Weighted clusters for the spin-1/2 XXZ model on a five-coordinated tetragonal net, J = (0.3, 1, 0.8), Δ = −0.5

Spins 1/2 sit on an infinite five-coordinated tetragonal net. Its 3D cell has eight sites (A1 to A8), and A8(−1,0,0) is A8 shifted by (−1,0,0) cells. Each cell's 20 bonds form three symmetry classes:
class 1, J₁ = 0.3: A1–A2, A3–A5, A4–A6, A7–A8(−1,0,0) (making dimers)
class 2, J₂ = 1: A1–A4, A1–A4(1,0,0), A2–A6(0,1,0), A2–A6(1,1,0), A3–A8, A3–A8(0,1,0), A5–A7, A5–A7(0,1,0) (making chains)
class 3, J₃ = 0.8: A1–A3(0,0,−1), A1–A5(1,0,0), A2–A3, A2–A5(0,1,−1), A4–A7(0,1,−1), A4–A8, A6–A7, A6–A8(−1,0,−1) (making chains)
H = Σ J (SˣᵢSˣⱼ + SʸᵢSʸⱼ + Δ SᶻᵢSᶻⱼ) counts each bond once, with Δ = −0.5 and ħ = 1. Bound the ground-state energy per site, e.

Bounds are rounded outwards (lower ones down, upper ones up). Unless stated otherwise, gaps and percentages come from the printed numbers.

Let t₁, t₂, t₃ be the means of ⟨SˣSˣ + SʸSʸ⟩ over each class and z₁, z₂, z₃ those of ⟨SᶻSᶻ⟩ over each class. Then e = 0.15 t₁ + t₂ + 0.8 t₃ − 0.075 z₁ − 0.5 z₂ − 0.4 z₃. One bond splits by its total Sᶻ, with levels −0.1125, 0.1875, −0.0375 in class 1; −0.375, 0.625, −0.125 in class 2; −0.3, 0.5, −0.1 in class 3. Term by term, e ≥ −(1/2) × 0.1125 − 0.375 − 0.3 > −0.7313.

Any state bounds e from above. These repeat a unit along the given cell vectors, perhaps with commuting or disjoint gates on top, so that interval arithmetic can evaluate them on the infinite lattice.
optimized unit | repeated by | e ≤
eight unentangled spins | (1,0,0) (0,1,0) (0,0,1) | −0.4125 + 10⁻⁶
eight spins with 20 commuting gates exp(−iθSᶻSᶻ), one a bond, in local axes | (1,0,0) (0,1,0) (0,0,1) | −0.4248
one 16-site cluster | (1,0,0) (1,−1,1) (0,1,1) | −0.4200
one 16-site cluster joined by four 4-site gates | (1,0,0) (1,−1,1) (0,1,1) | −0.4238

For Anderson's cluster bound, spread one cell's total couplings, 1.2 for t₁, 8 for t₂, 6.4 for t₃, −0.6 for z₁, −4 for z₂ and −3.2 for z₃, over the matching terms in a cluster, to make an operator W. Averaged over its symmetry copies, ⟨W⟩ = 8e in the ground state, so e ≥ λ/8 for its lowest eigenvalue λ. The weights can be tuned, and other terms added with weights that cancel over equivalent places, since neither changes that average. These are six of 50 clusters tried with tuned weights, each the best trade-off of bound and simplicity in its size range, except V, picked as a weaker contrast:
I, a pentagon with one of its 15 neighbours: A1, A2, A3, A8, A4, A5(1,0,0)
II, a pentagon with three of its 15 neighbours: A1, A2, A3, A8, A4, A5, A1(−1,0,0), A5(1,0,0)
III, a pentagon with five of its 15 neighbours: A1, A2, A3, A8, A4, A5(1,0,0), A7(1,0,0), A5, A1(−1,0,0), A7(0,1,−1)
IV, a hexagon with six of its 18 neighbours: A1, A2, A6(0,1,0), A2(−1,0,0), A1(−1,0,0), A4, A3, A5, A8, A7(0,1,0), A7(0,1,−1), A8(−1,1,−1)
V, a class-1 bond with six of its eight neighbours and four further sites: A1, A2, A4, A6(1,1,0), A3, A5(1,0,0), A3(0,0,−1), A5(0,1,−1), A7(0,1,−1), A8(0,1,−1), A8, A7(1,1,0)
VI, a hexagon with eight of its 18 neighbours: A1, A2, A6(0,1,0), A2(−1,0,0), A1(−1,0,0), A4, A3, A5, A8, A7(0,1,0), A7(0,1,−1), A8(−1,1,−1), A3(−1,0,−1), A5(0,1,−1)

The table has certified lower bounds on e, with the number of free weights in brackets. The gap is from a row's best bound to the best trial state's energy, relative to that energy's magnitude, 0.4248.
cluster | sites | bonds by class | equal weights | tuned weights | added pair terms | added four-site terms | gap | seconds
I | 6 | 1+2+3 | −0.4883 | −0.4779 (6) | −0.4767 (10) | −0.4767 (12) | 12% | 0.2
II | 8 | 2+3+4 | −0.4777 | −0.4600 (12) | −0.4559 (24) | not run | 7.3% | 0.4
III | 10 | 3+4+5 | −0.4809 | −0.4519 (18) | −0.4461 (40) | not run | 5.0% | 2
IV | 12 | 4+6+6 | −0.4632 | −0.4509 (12) | −0.4478 (24) | not run | 5.4% | 3
V | 12 | 1+6+8 | −0.4702 | −0.4679 (10) | −0.4613 (28) | not run | 8.6% | 3
VI | 14 | 4+8+8 | −0.4555 | −0.4484 (16) | −0.4443 (40) | not run | 4.6% | 16
On VI, tuned weights close 23% of the gap from −0.4555 and added pair terms 13%. The 10 sites of III beat the 12 of V by 0.0152.

Number the sites of IV from 1 to 12. Each row's terms share its weight evenly.
for | terms | equal weight | mean in a ground state of that W | tuned weight
t₁ | 1–2, 4–5 | 0.6 | 0.085 | 0.1
t₁ | 7–8 | 0.3 | 0.148 | 1
t₁ | 11–12 | 0.3 | 0.054 | 0.1
t₂ | 1–6, 3–4 | 8/3 | −0.321 | 1.2
t₂ | 2–3, 5–6 | 8/3 | −0.297 | 3.4
t₂ | 7–9, 8–10 | 8/3 | −0.365 | 3.4
t₃ | 2–7, 5–8 | 32/15 | −0.258 | 2.9
t₃ | 3–10, 6–9 | 32/15 | −0.211 | 3.1
t₃ | 3–12, 6–11 | 32/15 | −0.308 | 0.4
z₁ | 1–2, 4–5 | −0.3 | 0.016 | −0.8
z₁ | 7–8 | −0.15 | 0.016 | 0.2
z₁ | 11–12 | −0.15 | 0.029 | 0
z₂ | 1–6, 3–4 | −4/3 | −0.073 | 0.4
z₂ | 2–3, 5–6 | −4/3 | −0.057 | −1.4
z₂ | 7–9, 8–10 | −4/3 | −0.124 | −3
z₃ | 2–7, 5–8 | −16/15 | −0.048 | −2.7
z₃ | 3–10, 6–9 | −16/15 | −0.018 | −1.4
z₃ | 3–12, 6–11 | −16/15 | −0.062 | 0.9
Equal weights let t₃ be −0.308 on 3–12 but −0.211 on the equivalent 3–10. Tuning gives these two terms the weights 0.20 and 1.6, and both means become −0.279 in a mixture of the tuned W's lowest states. For total Sᶻ = 0, 1, 2, 3, 4, W's lowest levels are −3.6084, −3.5927, −3.5440, −3.4385, −3.2768, and no other sector goes below the least of them. With these rounded weights, interval Cholesky factorization proves W ≥ −3.6084, so e ≥ −0.4511. The table's −0.4509 comes from a separate certificate, with the weights tuned to seven decimals.

That optimum still tells apart operators that the lattice makes equivalent. Added terms equalize the sets (a), (b) and (c) in turn, each the best of up to four tried, using five of the twelve further free weights.
set | added terms | mean just before its turn | weight
(a) | SˣSˣ + SʸSʸ on 1–11, 4–12 | 0.264 | 0.6
(a) | SˣSˣ + SʸSʸ on 3–8, 6–7 | 0.236 | −0.6
(b) | SˣSˣ + SʸSʸ on 1–9, 4–10 | 0.269 | 1.3
(b) | SˣSˣ + SʸSʸ on 2–11, 5–12 | 0.236 | −1.2
(b) | SˣSˣ + SʸSʸ on 3–7, 6–8 | 0.245 | −0.1
(c) | Sᶻ₁Sᶻ₉, Sᶻ₄Sᶻ₁₀ | −0.019 | 0.6
(c) | Sᶻ₂Sᶻ₁₁, Sᶻ₅Sᶻ₁₂ | −0.030 | −1.1
(c) | Sᶻ₆Sᶻ₈, Sᶻ₃Sᶻ₇ | −0.021 | 0.5
The 18 earlier weights are now 0.3, 0.3, 0.6, 4.5, 2.7, 0.8, 1.5, 2.4, 2.5, −0.7, 0, 0.1, −3, −0.5, −0.5, −1.1, −1, −1.1. With this rounding, W ≥ −3.5861, so e ≥ −0.4483, a gain of 0.0028. With unrounded weights, the three steps bring 48%, 33% and 19% of the gain. The table's −0.4478 comes from a separate certificate, with all 24 free weights tuned to seven decimals.

The best lower bound is the table's entry for VI with added pair terms, whose certificate isn't printed. So −0.4443 ≤ e ≤ −0.4248, which is 0.0123 to 0.0318 below the unentangled state's −0.4125. Diagonalizing 16 sites with periods (1,0,1) (1,−1,0) (0,1,−1) gives an uncertified −0.4357.
uncertified mean | optimum of cluster VI | best trial state | difference × coefficient in e
t₁ | 0.2016 | 0.2263 | 0.0037
t₂ | −0.2971 | −0.2694 | 0.0277
t₃ | −0.2690 | −0.2612 | 0.0062
z₁ | 0.0220 | 0.0151 | 0.0005
z₂ | −0.0530 | −0.0261 | −0.0135
z₃ | −0.0326 | −0.0192 | −0.0054
The last column adds up to 0.0192, which differs from cluster VI's gap of 0.0195 owing to rounding.

Retuning cluster IV, without added terms, at other values of Δ gives these bounds, beside some of its uncertified means:
Δ | e ≥ | z₁ | z₂ | z₃
−1.1 | −0.5363 | 0.25 | 0.25 | 0.25
−0.9 | −0.4388 | 0.25 | 0.25 | 0.25
−0.7 | −0.4338 | 0.03 | −0.05 | −0.04
−0.3 | −0.4707 | 0.02 | −0.07 | −0.05
−0.1 | −0.4927 | 0.01 | −0.08 | −0.05
0.3 | −0.5429 | −0.002 | −0.09 | −0.06
Used as a trial state at another Δ, the original ground state has energy e + (0.15 z₁ + z₂ + 0.8 z₃)(Δ + 0.5), which can't be below that row's bound. Since e ≤ −0.4248, Δ = 0.3 gives 0.15 z₁ + z₂ + 0.8 z₃ ≥ (−0.5429 + 0.4248)/0.8 ≥ −0.148 and Δ = −0.9 gives 0.15 z₁ + z₂ + 0.8 z₃ ≤ (−0.4388 + 0.4248)/(−0.4) ≤ 0.035.